Periodic minorants for the fluxonium potential φ² + cos φ − 0.1 cos 2φ

A Josephson junction shunted by an inductor, at half a flux quantum, has H = 4n² + V in units of its charging energy, with V = φ² + cos φ − 0.1 cos 2φ. Here n = −i d/dφ, and φ runs over the whole line. Bound the two lowest levels, E₀ and E₁.

Bounds, including those on π² and E₁ − E₀, are rounded outwards (lower ones down, upper ones up). Gaps come from the printed numbers.

Replacing the cosines by −1.1 leaves an oscillator of frequency 4, so E₀ ≥ 0.90 and E₁ ≥ 4.90. To do better, take a whole number M, put z = cos(φ/M), and keep the first J of the positive terms in φ² = M²[2(1 − z) + (1/3)(1 − z)² + (4/45)(1 − z)³ + …], for |φ| ≤ πM. Neumann cuts at ±πM only lower the levels, so in each parity the lesser of the inner level and the least V outside is a lower bound. With M = 2, V > 38.1 outside, as π² > 9.8, and J = 1 gives V ≥ −0.8z⁴ + 2.8z² − 8z + 6.9 inside. The inner problem's lowest even and odd states ψ have the sign of a factor G, so μₜ = ∫zᵗGψ dφ are moments of a positive measure (Handy and Bessis). Write (H − E)Gh(z) = GR, with primes for d/dz. Then ∫GRψ dφ = 0 is their recursion.
For E₀, with G = 1 and μ₀ = 1:
  R = (z² − 1)h″ + zh′ + (−0.8z⁴ + 2.8z² − 8z + 6.9 − E)h
  −0.8μₜ₊₄ + 2.8μₜ₊₂ − 8μₜ₊₁ + [0.1(10t² + 69) − E]μₜ − t(t − 1)μₜ₋₂ = 0
  μ₄ = 8.625 − 1.25E − 10μ₁ + 3.5μ₂
  μ₅ = 9.875μ₁ − 1.25Eμ₁ − 10μ₂ + 3.5μ₃
  μ₆ = (443 − 70E − 560μ₁ + 414μ₂ − 20Eμ₂ − 160μ₃)/16
At E = 2.45,
  h = z⁴ + 2z³ + 6z² + 6.4z + 2.9
  h′ = 4z³ + 6z² + 12z + 6.4
  h″ = 12z² + 12z + 12
  R = −0.8z⁸ − 1.6z⁷ − 2z⁶ − 7.52z⁵ + 18.93z⁴ − 3.18z³ − 4.38z² − 0.32z + 0.905
R is positive for −1 < z < 1. As h > 0 too, the local energy E + R/h exceeds E, and E₀ > 2.45 (Barta).
For E₁, with G = sin(φ/4) and μ₀ = 1:
  R = (z² − 1)h″ + (2z + 1)h′ + (−0.8z⁴ + 2.8z² − 8z + 7.15 − E)h
  −0.8μₜ₊₄ + 2.8μₜ₊₂ − 8μₜ₊₁ + [0.05(20t² + 20t + 143) − E]μₜ + tμₜ₋₁ − t(t − 1)μₜ₋₂ = 0
  μ₄ = (143 − 20E − 160μ₁ + 56μ₂)/16
  μ₅ = (20 + 183μ₁ − 20Eμ₁ − 160μ₂ + 56μ₃)/16
  μ₆ = (921 − 140E − 1040μ₁ + 918μ₂ − 40Eμ₂ − 320μ₃)/32
At E = 5.52,
  h = z⁴ + 4z³ + 11z² + 13.1z + 5.9
  h′ = 4z³ + 12z² + 22z + 13.1
  h″ = 12z² + 24z + 22
  R = −0.8z⁸ − 3.2z⁷ − 6z⁶ − 7.28z⁵ + 15.71z⁴ + 7.2z³ − 4.35z² − 1.647z + 0.717
R is positive for −1 < z < 1, with minimum 0.10 at z ≈ 0.357. Also h > 0, so E₁ > 5.52.

The table has the best bounds found for other M and J too, each with an exactly checked h. Diagonalization guides the choice of M, E and the highest moment, and the times leave out the lower orders run first. The gap is from E₀'s lower bound to its best upper bound, which is given below, relative to E₁ − E₀ ≈ 3.43.

M | J | highest moment in either parity | E₀ ≥ | E₁ ≥ | gap | seconds
2 | 1 | 12 | 2.483 | 5.59 | 0.026 | 0.2
2 | 2 | 12 | 2.557 | 5.920 | 0.0042 | 0.2
3 | 1 | 16 | 2.533 | 5.82 | 0.011 | 0.3
3 | 3 | 20 | 2.57095 | 6.0004 | 1.0×10⁻⁴ | 0.5
4 | 4 | 32 | 2.5712976 | 6.003044 | 2.3×10⁻⁶ | 1
5 | 8 | 32 | 2.571305621 | 6.00310380 | 5.8×10⁻⁹ | 2

For M = 3 and J = 3 the potential is −3.2z⁶ + 4.8z⁴ + 3.2z³ + 3.6z² − 29.4z + 21.9. Moments up to z⁸, z¹², z¹⁶ and z²⁰ give E₀ ≥ 2.15, 2.5635, 2.57091 and 2.57095.

From above, a Gaussian of variance v, and φ times it, have the energies
  1/v + v + exp(−0.5v) − 0.1 exp(−2v)
  3/v + 3v + (1 − v) exp(−0.5v) − 0.1(1 − 4v) exp(−2v)

oscillator states of each parity | v | E₀ ≤ | E₁ ≤
1 | 1 | 2.593 | 6.041
4 | 2 | 2.571318 | 6.00350
12 | 0.7 | 2.571305641 | 6.00310399
45 | 0.4 | 2.571305641 | 6.00310399

So the best bounds put the transition energy E₁ − E₀ in [3.431798159, 3.431798369].